Rydberg blockade on a 17-site patch of the square lattice, at detuning Δ = 1

17 atoms sit on a square grid of spacing 1 (dots are empty):
  .  .  1  2  .
  3  4  5  6  .
  7  8  9 10 11
  . 12 13 14 15
  . 16 17  .  .
A radius of 2.1 blockades 58 pairs. No such pair may be doubly excited. In units of half the Rabi frequency, H = −Σ σˣᵢ − Δk on the allowed configurations, where k counts excited atoms and Δ = 1. Bound the lowest energy E₀.

Bounds, including those on Hψ/ψ, ⟨k⟩ and the cliques' levels, are rounded outwards (lower ones down, upper ones up). Widths come from the printed bounds.

Keeping the blockade only inside the cliques {1,4,5,6,9}, {2}, {3,7,8}, {10,11,14,15}, {12,13,16,17} enlarges the space, which can only lower the energy. Each clique is then a superatom whose drive grows as √size, with lowest level −(1 + √(1 + 4×5))/2 > −2.792, −(1 + √(1 + 4×4))/2 > −2.562, −(1 + √(1 + 4×3))/2 > −2.303 and −(1 + √(1 + 4×1))/2 > −1.619, so E₀ ≥ −2.792 − 2×2.562 − 2.303 − 1.619 = −11.838.

Off-diagonal elements are ≤ 0, so E₀ ≥ min Hψ/ψ for any ψ > 0 (Barta). The N(k) configurations with k excitations leave at most F(k) atoms free to be excited. Take ψ = 0.71ᵏ. Then Hψ/ψ (last column) is lowest for an excited set that leaves the most free:
k | N | such a set | its free atoms | F | −k/0.71 − k − 0.71F ≥
0 | 1 | {} | {1…17} | 17 | −12.07
1 | 17 | {2} | {3,4,7,8,9,11…17} | 12 | −10.93
2 | 78 | {1,3} | {10…17} | 8 | −10.5
3 | 122 | {1,3,11} | {12,13,16,17} | 4 | −10.07
4 | 58 | {2,3,9,15} | {16} | 1 | −10.35
5 | 1 | {2,3,9,15,16} | {} | 0 | −12.05
So this ψ gives E₀ ≥ −12.07. From above, ψ = 0.7ᵏ weights the rows by N×0.49ᵏ ≈ 1, 8.33, 18.7, 14.4, 3.34, 0.0282. The unrounded weights give ⟨k⟩ ≥ 2.235, so E₀ ≤ −(1 + 2/0.7)⟨k⟩ ≤ −8.62.

Now let ψ be any function of k. Barta gives E₀ ≥ −10.42 if every ratio r(k) = ψ(k+1)/ψ(k) has F(k)r(k) ≤ 10.42 − k − k/r(k−1). Rounding each down:
  r(0) = 10.42/17 → 0.612
  r(1) = (10.42 − 1 − 1/0.612)/12 → 0.648
  r(2) = (10.42 − 2 − 2/0.648)/8 → 0.666
  r(3) = (10.42 − 3 − 3/0.666)/4 → 0.728
  r(4) = (10.42 − 4 − 4/0.728)/1 → 0.925
and finally 10.42 − 5 − 5/0.925 ≈ 0.015 ≥ 0. This is a tridiagonal eigenproblem with squared off-diagonals (k+1)F(k) = 17, 24, 24, 16, 5. Rayleigh's upper bound replaces F(k) by its mean (k+1)N(k+1)/N(k), giving 17, 2²×78/17 ≈ 18.4, 3²×122/78 ≈ 14.1, 4²×58/122 ≈ 7.61, 5²×1/58 ≈ 0.431.

Or each excited atom brings its own factor:
atoms | neighbours | factor | true occupation ≈
2, 3, 15, 16 | 2: {1,5,6,10} | 0.9 | 0.32
1, 7, 11, 17 | 1: {2,4,5,6,9} | 0.62 | 0.19
4, 6, 12, 14 | 4: {1,3,5…9,12} | 0.47 | 0.05
5, 8, 10, 13 | 5: {1,2,3,4,6,8,9,10,13} | 0.52 | 0.04
9 | 9: {1,4…8,10…14,17} | 0.76 | 0.07
Of the 277 configurations, none is worse than the first of these three:
  none excited, all free: −4×0.62 − 4×0.9 − 4×0.47 − 4×0.52 − 0.76 ≥ −10.800
  {1,3,10,12} excited, none free: −4 − 1/0.62 − 1/0.9 − 1/0.52 − 1/0.47 ≥ −10.775
  {1,7,11,13} excited, none free: −4 − 3/0.62 − 1/0.52 ≥ −10.762
So E₀ ≥ −10.800, against −12.07 with one factor.

Barta's and Rayleigh's bounds, each optimized separately, with parameters counted after symmetry and widths relative to the 4.1054 that driving provably gains below −5:
  ψ(k), from the two tridiagonal eigenvalues (5 parameters): [−10.4151, −8.6923], 42%
  a factor per excited atom (5 parameters): [−10.7800, −9.0332], 43%
  × a function of k (9 parameters): [−9.8400, −9.0483], 19%
  × a factor per free atom (14 parameters): [−9.3206, −9.0997], 5.4%
  × pair factors at distance 2 in the blockade graph (29 parameters): [−9.2498, −9.1021], 3.6%
  eigenvector (all 277 configurations): [−9.1055, −9.1054]

Elsewhere ψ(k) gives [−3.43, −3.16] at Δ = −4, [−8.08, −6.78] at Δ = 0, [−13.43, −11.33] at Δ = 2 and [−100.26, −100.02] at Δ = 20. For large Δ the ends approach −5Δ − 5/Δ and −5Δ − 0.431/Δ.